Concavity in a coupling for the three-state quantum Potts model on two triangles that share a side

The bonds ⟨ij⟩ are 1–2, 1–3, 2–3, 2–4, 3–4. Each site has one of three colours. A bond with equal colours has energy J, and each change of one site's colour has amplitude −h. Bound the lowest eigenvalue E(J) over the whole range given, and at its midpoint the ground-state mean O of dH/dJ, which is the number of bonds with equal colours.
  (a) h = 1 on sites 1, 4 and 2 elsewhere; 3 ≤ J ≤ 5
  (b) h = 3 on sites 1, 4 and 2 elsewhere; 1 ≤ J ≤ 5
  (c) h = 2 on sites 1, 4 and 1 elsewhere; 1 ≤ J ≤ 3

Bounds are rounded outwards (lower ones down, upper ones up). Percentages come from the rounded numbers as printed.

(a) No off-diagonal element is positive, so by Perron–Frobenius some ground state is nonnegative and has every symmetry. Up to the site permutations (1 4) and (2 3), and renaming the colours, the amplitudes (with their weights) are ψ₁ on AAAA (3), ψ₂ on AAAB (12), ψ₃ on AABA (12), ψ₄ on AABB (12), ψ₅ on AABC (24), ψ₆ on ABBA (6), ψ₇ on ABBC (6), ψ₈ on ABCA (6). The weight w counts the configurations that share an amplitude. H is symmetric for the squared norm Σ wψ², and ⟨H⟩ = Σ wψ(Hψ)/Σ wψ². On the amplitudes, H acts as
  (Hψ)₁ = 5Jψ₁ − 4ψ₂ − 8ψ₃
  (Hψ)₂ = −ψ₁ + (−1 + 3J)ψ₂ − 4ψ₄ − 4ψ₅ − ψ₆ − ψ₇
  (Hψ)₃ = −2ψ₁ + (−2 + 2J)ψ₃ − 2ψ₄ − 2ψ₅ − 2ψ₆ − 2ψ₈
  (Hψ)₄ = −4ψ₂ − 2ψ₃ + 2Jψ₄ − 6ψ₅
  (Hψ)₅ = −2ψ₂ − ψ₃ − 3ψ₄ + (−3 + J)ψ₅ − 2ψ₇ − ψ₈
  (Hψ)₆ = −2ψ₂ − 4ψ₃ + Jψ₆ − 2ψ₇ − 4ψ₈
  (Hψ)₇ = −2ψ₂ − 8ψ₅ − 2ψ₆ + Jψ₇
  (Hψ)₈ = −4ψ₃ − 4ψ₅ − 4ψ₆

For any positive ψ, the lowest level is a weighted average of the entry-by-entry ratios Hψ/ψ, as the overlap of ψ with that nonnegative ground state shows. So the least ratio is a lower bound (Barta). Barta's bound at the two ends:
  at J = 3, ψ = (13, 20, 27, 24, 33, 39, 35, 51) gives Hψ = (−101, −155, −212, −188, −260, −305, −277, −396) and E ≥ −277/35 ≥ −7.92
  at J = 5, ψ = (8, 13, 22, 17, 28, 38, 30, 60) gives Hψ = (−28, −74, −126, −94, −163, −224, −176, −352) and E ≥ −112/19 ≥ −5.90
A minimum of linear functions is concave, so in between E lies above the chord through these bounds: E ≥ −10.95 + 1.01J.

The trial state (2, 4, 6, 5, 8, 10, 8, 14) gives
  E ≤ [−384 − 3648 − 6480 − 4560 − 15936 − 6240 − 4416 − 8064 + (60 + 576 + 864 + 600 + 1536 + 600 + 384)J]/(12 + 192 + 432 + 300 + 1536 + 600 + 384 + 1176) = (−49728 + 4620J)/4632,
so −6.910 ≤ E(4) ≤ −6.74. The midpoint's ground state is a trial state at both ends, so E(midpoint ± s) ≤ E(midpoint) ± sO. Thus (−5.9 + 6.74) ≤ O ≤ (−6.74 + 7.92), or 0.840 ≤ O ≤ 1.180. Numerically (uncertified) E(4) ≈ −6.758 and O ≈ 1.010, so the range is 34% of |O|.

(b) Now
  (Hψ)₁ = 5Jψ₁ − 12ψ₂ − 8ψ₃
  (Hψ)₂ = −3ψ₁ + (−3 + 3J)ψ₂ − 4ψ₄ − 4ψ₅ − 3ψ₆ − 3ψ₇
  (Hψ)₃ = −2ψ₁ + (−2 + 2J)ψ₃ − 6ψ₄ − 6ψ₅ − 2ψ₆ − 2ψ₈
  (Hψ)₄ = −4ψ₂ − 6ψ₃ + 2Jψ₄ − 10ψ₅
  (Hψ)₅ = −2ψ₂ − 3ψ₃ − 5ψ₄ + (−5 + J)ψ₅ − 2ψ₇ − 3ψ₈
  (Hψ)₆ = −6ψ₂ − 4ψ₃ + Jψ₆ − 6ψ₇ − 4ψ₈
  (Hψ)₇ = −6ψ₂ − 8ψ₅ − 6ψ₆ + Jψ₇
  (Hψ)₈ = −4ψ₃ − 12ψ₅ − 4ψ₆

Barta's bound at the two ends:
  at J = 1, ψ = (34, 38, 41, 41, 44, 43, 43, 47) gives Hψ = (−614, −700, −758, −756, −807, −795, −795, −864) and E ≥ −795/43 ≥ −18.49
  at J = 5, ψ = (12, 20, 27, 26, 36, 36, 35, 52) gives Hψ = (−156, −257, −356, −342, −477, −466, −449, −684) and E ≥ −53/4 = −13.25
The chord gives E ≥ −19.8 + 1.31J.

The trial state (6, 8, 10, 10, 12, 12, 12, 15) gives
  E ≤ [−3168 − 19392 − 26160 − 25440 − 64800 − 15840 − 15552 − 20880 + (540 + 2304 + 2400 + 2400 + 3456 + 864 + 864)J]/(108 + 768 + 1200 + 1200 + 3456 + 864 + 864 + 1350) = (−191232 + 12828J)/9810,
so −15.870 ≤ E(3) ≤ −15.57. The ends then give (−13.25 + 15.57)/2 ≤ O ≤ (−15.57 + 18.49)/2, or 1.160 ≤ O ≤ 1.460. Numerically E(3) ≈ −15.575 and O ≈ 1.313, so the range is 23% of |O|.

(c) Now
  (Hψ)₁ = 5Jψ₁ − 8ψ₂ − 4ψ₃
  (Hψ)₂ = −2ψ₁ + (−2 + 3J)ψ₂ − 2ψ₄ − 2ψ₅ − 2ψ₆ − 2ψ₇
  (Hψ)₃ = −ψ₁ + (−1 + 2J)ψ₃ − 4ψ₄ − 4ψ₅ − ψ₆ − ψ₈
  (Hψ)₄ = −2ψ₂ − 4ψ₃ + 2Jψ₄ − 6ψ₅
  (Hψ)₅ = −ψ₂ − 2ψ₃ − 3ψ₄ + (−3 + J)ψ₅ − ψ₇ − 2ψ₈
  (Hψ)₆ = −4ψ₂ − 2ψ₃ + Jψ₆ − 4ψ₇ − 2ψ₈
  (Hψ)₇ = −4ψ₂ − 4ψ₅ − 4ψ₆ + Jψ₇
  (Hψ)₈ = −2ψ₃ − 8ψ₅ − 2ψ₆

Barta's bound at the two ends:
  at J = 1, ψ = (32, 39, 45, 45, 50, 48, 48, 56) gives Hψ = (−332, −407, −471, −468, −524, −502, −500, −586) and E ≥ −10.48
  at J = 3, ψ = (13, 21, 30, 29, 40, 37, 36, 57) gives Hψ = (−93, −163, −233, −228, −318, −291, −284, −454) and E ≥ −454/57 ≥ −7.97
The chord gives E ≥ −11.735 + 1.255J.

The trial state (5, 7, 9, 9, 11, 10, 10, 14) gives
  E ≤ [−1380 − 8736 − 12744 − 12528 − 32472 − 6840 − 6720 − 10584 + (375 + 1764 + 1944 + 1944 + 2904 + 600 + 600)J]/(75 + 588 + 972 + 972 + 2904 + 600 + 600 + 1176) = (−92004 + 10131J)/7887,
so −9.225 ≤ E(2) ≤ −9.09. The ends then give (−7.97 + 9.09) ≤ O ≤ (−9.09 + 10.48), or 1.120 ≤ O ≤ 1.390. Numerically E(2) ≈ −9.098 and O ≈ 1.273, so the range is 21% of |O|.